The order of the levels of the Lennard-Jones (10,6) potential

In the continuum in three dimensions, H = −∇² + V(r) (ħ = 1, mass ½), with V(r) = 150(3/(2r¹⁰) − 5/(2r⁶)). A level's label starts with its number of radial nodes plus one. In what order do the lowest levels come, and how short a proof does each step have?

Bounds are rounded outwards (lower ones down, upper ones up), and each staircase's heights away from the curve that it bounds, sometimes with an extra margin. Gaps between levels come from the printed numbers.

At a fixed energy ε, the reduced radial function obeys w″ = Qw, with Q = ℓ(ℓ + 1)/r² + (V − ε). By Sturm's theorem its zeros count the sector's levels below ε, and raising Q can only remove zeros. So a staircase above Q can prove that one level is below ε, and a staircase below Q that the next is above. The table lists consecutive levels from a validated integration, with the running number of states, not counting spin. It then gives the gap to the next level, between the middles of their intervals and relative to the lower one's binding energy, a separating ε, and the fewest steps found for the two staircases, with at most 60 each and round radii.

level | E between | states | gap | ε | steps
1s | −91.34 and −91.33 | 1 | 1.9% | – | none found
1p | −89.59 and −89.58 | 4 | 3.9% | – | none found
1d | −86.11 and −86.10 | 9 | 6.1% | −83 | 44 + 57
1f | −80.90 and −80.89 | 16 | 8.5% | −77 | 35 + 37
1g | −73.99 and −73.98 | 25 | 12% | −70 | 33 + 23
1h | −65.43 and −65.42 | 36 | 16% | −60 | 24 + 21
1i | −55.25 and −55.24 | 49 | 21% | −49 | 20 + 17
1j | −43.52 and −43.51 | 64 | 30% | −37 | 19 + 13
1k | −30.32 and −30.31 | 81 | – | – | –

Two of these pairs of staircases are written out below. On a step of height ±k², let a be k times its length. Then y = w′/w becomes k(y + k tanh a)/(k + y tanh a) for +k², and k(y − k tan a)/(k + y tan a) for −k². w starts at zero, and the last step adds a zero if it's entered with y < −k. A wall is an infinitely high step, which starts w at zero or ends the count. Each row gives the radius where a step ends, its height (proved in interval arithmetic), a, the new y and the zeros so far. The proof itself uses unrounded a and y.

For 1i < −49, Q = 225/r¹⁰ − 375/r⁶ + 42/r² + 49, and a staircase above Q must give at least one zero:
r | height | a | y | zeros
0.795 | wall | – | ∞ | 0
0.845 | 861.2 | 1.467 | 32.64 | 0
0.875 | 290.1 | 0.5110 | 21.38 | 0
0.9 | 123.6 | 0.2779 | 16.03 | 0
0.92 | 40.6 | 0.1274 | 12.77 | 0
0.94 | −1.8 | 0.02683 | 10.14 | 0
0.96 | −29.3 | 0.1083 | 7.938 | 0
0.985 | −46 | 0.1696 | 5.645 | 0
1.04 | −56.5 | 0.4134 | 1.766 | 0
1.065 | −51.1 | 0.1787 | 0.4544 | 0
1.09 | −44.2 | 0.1662 | −0.6534 | 0
1.115 | −36.6 | 0.1512 | −1.602 | 0
1.14 | −28.8 | 0.1342 | −2.424 | 0
1.165 | −21.1 | 0.1148 | −3.145 | 0
1.195 | −12.4 | 0.1056 | −3.887 | 0
1.23 | −3.1 | 0.06162 | −4.625 | 0
1.27 | 6.3 | 0.1004 | −5.363 | 0
1.33 | 18 | 0.2546 | −6.286 | 0
1.445 | 33.6 | 0.6666 | −7.899 | 0
∞ | 54.5 | – | k ≈ 7.382 | 1

For 1j > −49, Q = 225/r¹⁰ − 375/r⁶ + 56/r² + 49, and a staircase below Q must give no zeros:
r | height | a | y | zeros
0.83 | 433.4 | 17.28 | 20.82 | 0
0.865 | 188 | 0.4799 | 16.06 | 0
0.89 | 86.7 | 0.2328 | 13.04 | 0
0.915 | 23.8 | 0.1220 | 10.29 | 0
0.94 | −13.5 | 0.09186 | 7.914 | 0
0.965 | −34 | 0.1458 | 5.885 | 0
1.06 | −45.8 | 0.6429 | 0.4939 | 0
1.085 | −39.9 | 0.1579 | −0.5057 | 0
1.11 | −33.8 | 0.1453 | −1.374 | 0
1.135 | −26.8 | 0.1294 | −2.121 | 0
1.16 | −19.6 | 0.1107 | −2.760 | 0
1.19 | −12.3 | 0.1052 | −3.414 | 0
1.225 | −4 | 0.07000 | −4.038 | 0
1.27 | 4.9 | 0.09961 | −4.663 | 0
1.33 | 14.9 | 0.2316 | −5.219 | 0
1.455 | 25.8 | 0.6349 | −5.593 | 0
∞ | 41.2 | – | k ≈ 6.419 | 0

For 1j < −37, Q = 225/r¹⁰ − 375/r⁶ + 56/r² + 37, and a staircase above Q must give at least one zero:
r | height | a | y | zeros
0.795 | wall | – | ∞ | 0
0.845 | 871.4 | 1.476 | 32.77 | 0
0.875 | 297.7 | 0.5176 | 21.53 | 0
0.9 | 129.9 | 0.2849 | 16.20 | 0
0.92 | 45.9 | 0.1355 | 12.94 | 0
0.94 | 2.7 | 0.03286 | 10.33 | 0
0.96 | −25.4 | 0.1008 | 8.131 | 0
0.985 | −42.8 | 0.1636 | 5.851 | 0
1.05 | −53.9 | 0.4772 | 1.455 | 0
1.08 | −47 | 0.2057 | 0.02407 | 0
1.105 | −40.2 | 0.1585 | −0.9888 | 0
1.135 | −31.5 | 0.1684 | −2.003 | 0
1.165 | −22.8 | 0.1432 | −2.865 | 0
1.2 | −13.3 | 0.1276 | −3.707 | 0
1.245 | −2.4 | 0.06971 | −4.580 | 0
1.3 | 8.8 | 0.1632 | −5.465 | 0
1.39 | 22.4 | 0.4260 | −6.647 | 0
1.73 | 42.7 | 2.222 | −41.48 | 0
∞ | 45.5 | – | k ≈ 6.745 | 1

For 1k > −37, Q = 225/r¹⁰ − 375/r⁶ + 72/r² + 37, and a staircase below Q must give no zeros:
r | height | a | y | zeros
0.84 | 358 | 15.89 | 18.92 | 0
0.875 | 150.7 | 0.4297 | 14.71 | 0
0.905 | 52.8 | 0.2180 | 11.34 | 0
0.93 | 5.5 | 0.05863 | 8.946 | 0
0.96 | −25.6 | 0.1518 | 6.432 | 0
1.08 | −42.3 | 0.7805 | −0.003943 | 0
1.115 | −33.4 | 0.2023 | −1.189 | 0
1.15 | −24.5 | 0.1732 | −2.146 | 0
1.19 | −15.1 | 0.1554 | −3.016 | 0
1.24 | −4.8 | 0.1095 | −3.837 | 0
1.305 | 6.8 | 0.1695 | −4.515 | 0
1.44 | 19 | 0.5885 | −4.887 | 0
∞ | 35.5 | – | k ≈ 5.958 | 0